Lower bounds from spin-reflection positivity for a sawtooth ring of 4 triangles in the attractive Hubbard model

The eight sites have one orbital each, and the 12 bonds are 1–2–3–4, 1–4, 1–5, 1–6, 2–5, 2–7, 3–7, 3–8, 4–6 and 4–8. The Hamiltonian is H = −t Σ hᵢⱼ + U Σ nᵢ↑nᵢ↓, where hᵢⱼ = Σσ (c†ᵢσ cⱼσ + h.c.) hops along a bond. Here t = 1 and U = −3, so energies are in units of t.

E(N) is the lowest energy of this finite lattice model with N electrons. We certify E(6) and its even neighbours.

Bounds are rounded outwards (lower ones down, upper ones up), unless marked ≈. Differences and percentages come from the printed numbers, and errors marked < are rounded up.

Every multiplet of 6 electrons has a state with three of each spin. Its amplitudes form a 56×56 matrix W, indexed by the up and down occupations a and b. H acts as L(W) = TW + WT + D∘W, where T is the one-body operator for three spinless fermions, ∘ multiplies entries and D(a, b) = −3a·b. So D is minus a Gram matrix.

Replacing a Hermitian W by |W| can't raise that term and changes no other, so some lowest state has W₀ ⪰ 0 (Lieb). If W ≻ 0 and L(W) ⪰ eW, then E(6) tr(W₀W) = tr(W₀L(W)) ≥ e tr(W₀W). This matrix form of Barta's bound needs only 56×56 factorizations for 3,136 amplitudes. The one-electron levels are −3.236, −1.414 (twice), 0, 1.236, 1.414 (twice) and 2. W = 1 has L(W) = 2T − 9, so the lowest three give e ≈ 2×(−6.064) − 9 = −21.128. The best determinant found gives −15.71201 and a converged Lanczos vector −16.48926. Errors below are measured from the latter, as shares of the correlation energy between the two, 0.77725.

The matrix exp(−βT) is a number-projected BCS state, and multiplying its entries by exp(−gD), a Gutzwiller factor, keeps it positive. With tr W² = 1 and δ = 10⁻⁷ added to the diagonal, the largest e and the Rayleigh quotient bracket E(6) (a dash is below −100):

β | g = 0 | g = 0.05 | g = 0.1 | g = 0.2 | g = 0.3
0.3 | [−17.8, −14.5] | [−18.1, −14.1] | [−18.4, −13.6] | [−18.9, −12.7] | [−19.3, −11.9]
0.5 | [−22.3, −15.72] | [−17.15, −15.54] | [−17.42, −15.2] | [−18.0, −14.3] | [−18.6, −13.3]
0.7 | [−58, −16.03] | [−20.2, −16.09] | [−16.93, −15.99] | [−17.47, −15.3] | [−18.1, −14.3]
1.5 | [–, −15.77] | [−46, −16.17] | [−23.8, −16.396] | [−17.6, −16.32] | [−17.44, −15.67]
3 | [–, −15.60] | [−57, −16.03] | [−43, −16.30] | [−39, −16.33] | [−33, −15.79]
10 | [–, −15.57] | [–, −16.01] | [−87, −16.28] | [−50, −16.32] | [−38, −15.79]

The best lower bound here, at β = 0.7 and g = 0.1, errs by 57%, and the best upper bound, at β = 1.5 and g = 0.1, by 12%. The latter state's own lower bound is worse than that of W = 1. Lanczos vectors grown from W = 1 needn't be positive, so δ is tuned for their lower bounds.

steps | least eigenvalue of W | δ | E(6) ≥ | error | E(6) ≤ | error
4 | −0.02 | 0.1 | −17.34 | 109% | −15.728 | 98%
8 | −9×10⁻⁴ | 0.03 | −16.75 | 34% | −16.475 | 1.8%
12 | 7×10⁻⁴ | 0.003 | −16.66 | 22% | −16.48902 | 0.031%
16 | 8×10⁻⁴ | 10⁻⁴ | −16.4975 | 1.1% | −16.48926 | <0.002%

After 40 Lanczos steps, W's eigenvalues begin 0.919, 0.196, 0.196, 0.158 and 0.113. With δ = 10⁻⁷ it proves −16.48927 ≤ E(6) ≤ −16.48926, in 0.01 s. Other sectors go the same way.

N | size of W | free electrons | E(N) ≥ | E(N) ≤ | E(N) − E(N − 2)
2 | 8 | −6.472 | −7.1683 | −7.1682 | –
4 | 28 | −9.300 | −11.9680 | −11.9679 | [−4.7998, −4.7996]
6 | 56 | −12.128 | −16.4893 | −16.4892 | [−4.5214, −4.5212]
8 | 70 | −12.128 | −19.3574 | −19.3573 | [−2.8682, −2.8680]
10 | 56 | −9.656 | −20.8538 | −20.8537 | [−1.4965, −1.4963]

So at N = 6 the next pair costs 1.6530 to 1.6534 more than the last, against 2.828 for free electrons.